An entropy bound for a polygonal well

(a) A particle in the plane has H = −∇² + N² (ħ²/2m = 1), where N = max[3y − 3x, y − 3x, −2x − 2y, 2x − 3y, 2x, 2y − x]. Enclose its lowest energy E₀.
(b) As in (a), with N = max[2x − 3y, 4x, 3y − 3x, y − 3x, −2x − 2y].
(c) As in (a), with N = max[2x − 3y, 6x, 3y − 3x, y − 3x, −2x − 2y].

Bounds are rounded outwards (lower ones down, upper ones up). Percentage gaps come from the rounded numbers as printed.

(a) Cut the polygon N ≤ 1 into triangles from the origin. The polygon's sides are
  3y − 3x = 1 from (1/3, 2/3) to (−1/3, 0): area 1/9, |∇N|² = 18
  y − 3x = 1 from (−1/3, 0) to (−3/8, −1/8): area 1/48, |∇N|² = 10
  −2x − 2y = 1 from (−3/8, −1/8) to (−1/10, −2/5): area 11/160, |∇N|² = 8
  2x − 3y = 1 from (−1/10, −2/5) to (1/2, 0): area 1/10, |∇N|² = 13
  2x = 1 from (1/2, 0) to (1/2, 3/4): area 3/16, |∇N|² = 4
  2y − x = 1 from (1/2, 3/4) to (1/3, 2/3): area 1/24, |∇N|² = 5
So its area is A = 1/9 + 1/48 + 11/160 + 1/10 + 3/16 + 1/24 = 763/1440, and |∇N|² has the mean μ = (2 + 5/24 + 11/20 + 13/10 + 3/4 + 5/24)/(763/1440) = 1032/109.

The logarithmic Sobolev inequality and Gibbs's principle give βE₀ ≥ 2 + ln(πβ/Z) for every β > 0, where Z = ∫exp(−βN²) = A/β. The best β makes the right side 2. The logarithmic Sobolev bound is E₀ ≥ 2√(π/A) = 2√(1440π/763) = 24√7630·√π/763 > 4.86.

The state exp(−aN²/2) has the energy μa + 1/a. The best width of the trial state gives E₀ ≤ 2√μ = 2√(1032/109) = 4√28122/109 < 6.16.

So 4.86 ≤ E₀ ≤ 6.16, a gap of 21% of the upper bound. A grid gives about 5.32 (uncertified).

(b) The polygon's sides are
  2x − 3y = 1 from (−1/10, −2/5) to (1/4, −1/6): area 7/120, |∇N|² = 13
  4x = 1 from (1/4, −1/6) to (1/4, 7/12): area 3/32, |∇N|² = 16
  3y − 3x = 1 from (1/4, 7/12) to (−1/3, 0): area 7/72, |∇N|² = 18
  y − 3x = 1 from (−1/3, 0) to (−3/8, −1/8): area 1/48, |∇N|² = 10
  −2x − 2y = 1 from (−3/8, −1/8) to (−1/10, −2/5): area 11/160, |∇N|² = 8
So its area is A = 7/120 + 3/32 + 7/72 + 1/48 + 11/160 = 61/180, and |∇N|² has the mean μ = (91/120 + 3/2 + 7/4 + 5/24 + 11/20)/(61/180) = 858/61.

The logarithmic Sobolev bound is E₀ ≥ 2√(π/A) = 2√(180π/61) = 12√305·√π/61 > 6.08.

The best width of the trial state gives E₀ ≤ 2√μ = 2√(858/61) = 2√52338/61 < 7.51.

So 6.08 ≤ E₀ ≤ 7.51, a gap of 19% of the upper bound. A grid gives about 6.44 (uncertified).

(c) The polygon's sides are
  2x − 3y = 1 from (−1/10, −2/5) to (1/6, −2/9): area 2/45, |∇N|² = 13
  6x = 1 from (1/6, −2/9) to (1/6, 1/2): area 13/216, |∇N|² = 36
  3y − 3x = 1 from (1/6, 1/2) to (−1/3, 0): area 1/12, |∇N|² = 18
  y − 3x = 1 from (−1/3, 0) to (−3/8, −1/8): area 1/48, |∇N|² = 10
  −2x − 2y = 1 from (−3/8, −1/8) to (−1/10, −2/5): area 11/160, |∇N|² = 8
So its area is A = 2/45 + 13/216 + 1/12 + 1/48 + 11/160 = 1199/4320, and |∇N|² has the mean μ = (26/45 + 13/6 + 3/2 + 5/24 + 11/20)/(1199/4320) = 21612/1199.

The logarithmic Sobolev bound is E₀ ≥ 2√(π/A) = 2√(4320π/1199) = 24√35970·√π/1199 > 6.72.

The best width of the trial state gives E₀ ≤ 2√μ = 2√(21612/1199) = 4√6478197/1199 < 8.50.

So 6.72 ≤ E₀ ≤ 8.50, a gap of 21% of the upper bound. A grid gives about 7.14 (uncertified).